Two-mode Dicke model of 4 + 2 qubits with a diamagnetic term and a direct dipole coupling

Qubits with Pauli matrices X, Y, Z form groups of N = 4 and 2, and Σₛ sums over group s. They couple to two untruncated modes through q = a + a†, q′ = b + b† and yₛ = ΣₛXᵢ/√Nₛ. In units of a's quantum,
H = a†a + 4b†b + 0.75Σ₁Zᵢ + Σ₂Zᵢ + 0.25q² + 0.4qy₁ + 0.5qy₂ − 0.3q′y₁ + 0.6q′y₂ − 0.25y₂².
Enclose the ground energy E over all spin sectors, and ⟨q²⟩.

Bounds and percentage ranges are rounded outwards (lower ends down, upper ends up), and product states' energies are rounded up. Gaps and percentage errors come from the printed numbers.

With |A|² = A†A, a†a = |a − a†|²/4 + q²/4 − 1/2, so the commuting coordinates x = (q, q′, y₁, y₂) have the potential xᵀKx/4, with K = [2, 0, 0.8, 1; 0, 4, −0.6, 1.2; 0.8, −0.6, 0, 0; 1, 1.2, 0, −1]. The qubits' splittings are Δ = 1.5, 2. If each group were an oscillator (Holstein–Primakoff), the squared frequencies would be the eigenvalues of diag(1, 4, 1.5, 2)(K + diag(0, 0, 1.5, 2)), so z⁴ − 22.25z³ + 96.36z² − 105.62z + 10.0032 = 0 and z ≈ 0.104, 1.53, 3.69, 16.9. The unrounded roots estimate E as (Σ√z − 8.5)/2 − 5 ≈ −5.4519. A product state with ⟨X⟩ = 0, 0, and each mode in its best Gaussian state, gives E ≤ −5.0428. Ritz's method on 7440 permutation-symmetric states about it gives E ≤ −5.2639, a gain of C ≈ 0.221.

From below, subtract |A|²/4 for one operator A on each mode and each qubit, as if the ground state were a Gaussian in x.
For a: A = (a − a†) + 1.29q − 0.01q′ + 0.29y₁ + 0.35y₂. Its commutator leaves (1.29 − 1)/2 = 0.145.
For b: A = 2(b − b†) − 0.03q + 1.97q′ − 0.22y₁ + 0.43y₂. Its commutator leaves (3.94 − 4)/2 = −0.03.
For a qubit of group 1: A = −icY + 1.25(X − y₁/√4) + (0.35q − 0.13q′ + 1.19y₁)/√4. Its own X has the weight 1.25 + (1.19 − 1.25)/4 = 1.235, so c = 1.5/1.235 ≈ 1.21457 makes the commutator supply 0.75Z. In the sum over the group, Σ(X − y/√N)² = N − y² and its cross terms cancel, so the group costs 4(c² + 1.25²)/4 ≤ 3.0377.
For a qubit of group 2: A = −icY + 1.69(X − y₂/√2) + (0.45q + 0.28q′ + 1.23y₂)/√2. Its own X has the weight 1.69 + (1.23 − 1.69)/2 = 1.46, so c = 2/1.46 ≈ 1.3699, and the cost is 2(c² + 1.69²)/4 ≤ 2.3664.
Let W's rows be the linear forms in x that end each A. What is left of K is
K + diag(0, 0, 1.25², 1.69²) − WᵀW = [0.01, −0.0085, 0.0028, 0.0079; −0.0085, 0.0237, −0.009, 0.012; 0.0028, −0.009, 0.0139, −0.0069; 0.0079, 0.012, −0.0069, 0.0358].
That is positive semidefinite, with the nonzero pivots 0.010, 0.016, 0.010, 0.0081, so E ≥ 0.145 − 0.03 − 3.0377 − 2.3664 = −5.2891.

With more digits, and with parts of W left out:
restriction | lower bound | gap/C | time
no x in the modes' A (adiabatic) | −7.766 | 11 | 10 ms
W diagonal | −6.501 | 5.6 | 10 ms
no q or q′ in the qubits' A | −5.426 | 0.73 | 10 ms
no y in the modes' A | −5.548 | 1.3 | 10 ms
no restriction | −5.2697 | 0.026 | 10 ms
The oscillator estimate is too low by 82% to 86% of C.

Re-optimized squares give H + 0.05q² ≥ −5.2251 and H − 0.05q² ≥ −5.3187. Subtracting E ≤ −5.2639 and dividing shows 0.776 ≤ ⟨q²⟩ ≤ 1.096 in the ground state, where a's vacuum has 1.

With one thing changed, and C taken afresh in each row:
change | product state's ⟨X⟩ | its energy | oscillator estimate | E | gap/C
mode–qubit couplings × 0.25 | 0, 0 | −5.042893 | −5.100856 | [−5.070327, −5.070259] | 0.0025
× 0.5 | 0, 0 | −5.04289 | −5.14904 | [−5.10685, −5.10641] | 0.0069
× 0.75 | 0, 0 | −5.0428 | −5.2432 | [−5.1711, −5.1693] | 0.014
× 1.5 | 0.357, 0.698 | −5.162 | unstable | [−5.649, −5.596] | 0.12
× 2 | 0.775, 0.916 | −6.262 | unstable | [−6.699, −6.451] | 1.3
each N × 4 | 0, 0 | −20.042 | −20.452 | [−20.356, −20.344] | 0.040
each N × 20 | 0, 0 | −100.0428 | −100.4519 | [−100.4179, −100.4080] | 0.027